Ground state of 20 particles with the inverse-cube repulsion 1/r³ on a ring torus

20 identical classical particles lie on the torus (ρ − 3)² + z² = 1 (ρ is the distance from the z axis). Each of the 190 pairs adds v = 1/r³, with r the straight-line distance. Enclose the lowest energy E₀ over all configurations.

Bounds are rounded outwards (lower ones down, upper ones up). Gaps come from the printed bounds, and shares of the gap are rounded so that they add up.

The tangent in r² at r = 5.8 gives v ≥ 0.012813 − 0.00022854r² (rounded outwards). All points lie in a ball of squared radius 16, so Σ_pairs r² ≤ 6400, and E₀ ≥ 0.97. A regular 20-gon at ρ = 4 has the distances 1.251, 2.472, 3.632, 4.702, 5.657, 6.472, 7.128, 7.608, 7.902, 8. Unrounded, they give v = 0.5102, 0.06619, 0.02087, 0.009618, 0.005524, 0.003689, 0.002761, 0.002270, 0.002027, 0.001953, so E₀ ≤ 12.49.

The best of 600 numerical descents (point group Cs), with its particles grouped by place on the meridian, and with distances and energies from the unrounded positions:
particles | ρ | z | azimuths φ (°) | nearest r | Σv within
4 | 2.7 to 2.97 | 0.95 to 1 | 9 106 171 268 | 2.03 to 2.06 | 0.083
2 | 3.427 | 0.904 | 59 218 | 2.004 | 0.003
3 | 3.83 to 3.91 | 0.41 to 0.56 | 139 302 335 | 2.07 | 0.099
4 | 3.96 to 4 | −0.29 to −0.08 | 31 85 192 247 | 2.07 to 2.08 | 0.052
7 | 2.73 to 3.57 | −0.99 to −0.82 | 0 55 116 161 222 277 319 | 2 to 2.07 | 0.456
Pairs between rows add 0.241 (1 with 2), 0.435 (1 with 3), 0.535 (1 with 4), 0.828 (1 with 5), 0.045 (2 with 3), 0.429 (2 with 4), 0.363 (2 with 5), 0.114 (3 with 4), 0.767 (3 with 5), 0.927 (4 with 5). The total, verified and rounded up, gives E₀ ≤ 5.377.

Let K(x, x′) = Σ_m K_m(s, s′) cos m(φ − φ′), s being the place on the meridian. If each K_m is a positive semidefinite form in a few functions of s, then Σ_ij K, with i = j included, is a sum of squares. Subtracting it and sharing the one-body terms among the pairs gives E₀ ≥ 190 min [v − 2K(x, x′) + W(x) + W(x′)] with W = −K(x, x)/19. With functions adapted to the trial configuration above, a semidefinite program picks K at sampled positions, and the minimum is then bounded rigorously on small cells that cover all positions. Its dual, the relaxed optimum, is a pair distribution that no configuration need have. The table gives its (uncertified) particle count and mean z in zones cut midway between the rows above, omitting zones with under 0.01 and merging neighbours whose means nearly coincide. Gaps are relative to 20a|v′(a)| = 6.86, with a = 2.06 the median nearest distance.
functions for m = 0, 1, … | relaxed optimum | lower bound | gap | seconds
4 2 1 1 | 0.07 at 0.82, 0.04 at 0.9, 19.75 at ≈0, 0.14 at −0.74 | 2.76 | 38% | 4.0
4 3 3 2 1 1 | 3.03 at 0.92, 0.37 at 0.85, 6.14 at 0.51, 3.97 at −0.27, 6.49 at −0.8 | 4.34 | 15% | 4.4
6 5 5 3 3 2 2 1 | 3.45 at 0.92, 2.05 at 0.9, 3.57 at 0.5, 3.98 at −0.21, 6.95 at −0.87 | 5.112 | 3.9% | 5.0
8 7 7 6 5 5 4 3 2 2 1 1 | 4.57 at 0.96, 1.17 at 0.86, 3.52 at 0.46, 4.01 at −0.24, 6.73 at −0.9 | 5.329 | 0.70% | 5.7
10 9 9 9 9 7 7 7 5 5 4 3 3 2 1 1 | 4.03 at 0.96, 1.27 at 0.88, 3.68 at 0.55, 3.92 at −0.21, 7.1 at −0.87 | 5.357 | 0.29% | 12

Of the best kernel's gap of 0.020 (with shares from unrounded values), 23% is the trial's Σ_ij K, led by m = 2 (7%), m = 0 (5%) and m = 1 (5%). Passing from sampled positions to whole cells loses 23%, and the rest is pairs above the minimum.

In all, 5.357 ≤ E₀ ≤ 5.377, a gap of 0.29% against the tangent's 64%.